The low levels of He₂H⁴⁺ as a bent triatomic

Nuclei 1–3, of charges 2, 1, 2, are fixed in the xy plane with R₁₂ = 0.8, R₂₃ = 1.2 and an angle of 150° at 2, which the x axis bisects. An electron in ℝ³, at distances r₁, r₂, r₃ from them, has H = −½Δ − 2/r₁ − 1/r₂ − 2/r₃ in atomic units. Which levels lie below −1.53125, and in what order?

Bounds are rounded outwards (lower ones down, upper ones up). Gaps come from the printed bounds.

The point group is Cs, and no two sites are equivalent. Its 2 symmetry sectors are named here by a function that belongs to each, about the centroid, (s) being the invariant one. The second level of (s) is called 2(s). One s orbital on each of the 3 sites spans 3×(s), and the 9 p orbitals span 6×(s) and 3×(z).

The table gives the distances Rᵢⱼ and, from their unrounded values, the potential of the other charges Zⱼ and ⟨H⟩ (rounded up) in each nucleus's own 1s orbital.
site | to 1 | to 2 | to 3 | Σ Zⱼ/Rᵢⱼ | 1s energy
1 | 0 | 0.8 | 1.93 | 2.28 | −4.14
2 | 0.8 | 0 | 1.2 | 4.17 | −3.42
3 | 1.93 | 1.2 | 0 | 1.87 | −3.84

By Birman–Schwinger, the levels below −(1.75)²/2 are as many as the eigenvalues above 1.75 of Σ ZᵢPᵢₙ/n, where Zᵢ is site i's charge and Pᵢₙ projects on its shell n of Sturmians (hydrogen orbitals with exponent 1.75) in the inner product of −½Δ + 1.53125. Past shell N, replacing 1/n by 0 can only lower that count, and by 1/(N+1) only raise it. The larger count is finite once 5/(N+1) < 1.75, from N = 2 on. Interval arithmetic gives these numbers of levels in each sector, and of states in all:
N | (s) | (z) | states | time
2 | 2–9 | 0–2 | 2–11 | 20 ms
3 | 3–7 | 1–2 | 4–9 | 20 ms
4 | 4–5 | 1 | 5–6 | 30 ms
6 | 5 | 1 | 6 | 60 ms
So exactly 6 states, not counting spin, lie below −1.53125.

Moving the exponent from 1.75 until a count changes encloses each level E.
level | N=4 (0.2 s) | N=8 (0.9 s) | N=12 (8.5 s) | functions | last gap/(−E)
1(s) | [−4.62, −4.36] | [−4.538, −4.498] | [−4.529, −4.514] | 1092 | 0.3%
2(s) | [−3.87, −3.41] | [−3.726, −3.649] | [−3.707, −3.679] | 1092 | 0.8%
3(s) | [−2.29, −2.11] | [−2.209, −2.188] | [−2.2037, −2.1973] | 1092 | 0.3%
4(s) | [−2.07, −1.76] | [−1.975, −1.933] | [−1.965, −1.951] | 1092 | 0.7%
5(s) | [−1.78, −1.51] | [−1.702, −1.659] | [−1.691, −1.675] | 1092 | 1%
1(z) | [−2.142, −2.079] | [−2.1282, −2.1239] | [−2.12736, −2.12647] | 858 | 0.04%
Of 5 pairs of levels in different sectors, these columns order 4, 5 and 5. N = 12 proves 1(s) < 2(s) < 3(s) < 1(z) < 4(s) < 5(s).

The first excitation, to 2(s), costs between 0.807 and 0.850.

With all lengths times 2, N = 12 gives 1(s) in [−3.220, −3.156], 2(s) in [−2.981, −2.904], 3(s) in [−2.155, −2.121], 1(z) in [−1.5513, −1.5487], 4(s) in [−1.5603, −1.5563] and 5(s) in [−1.307, −1.294]. So on the way 1(z) crosses 4(s).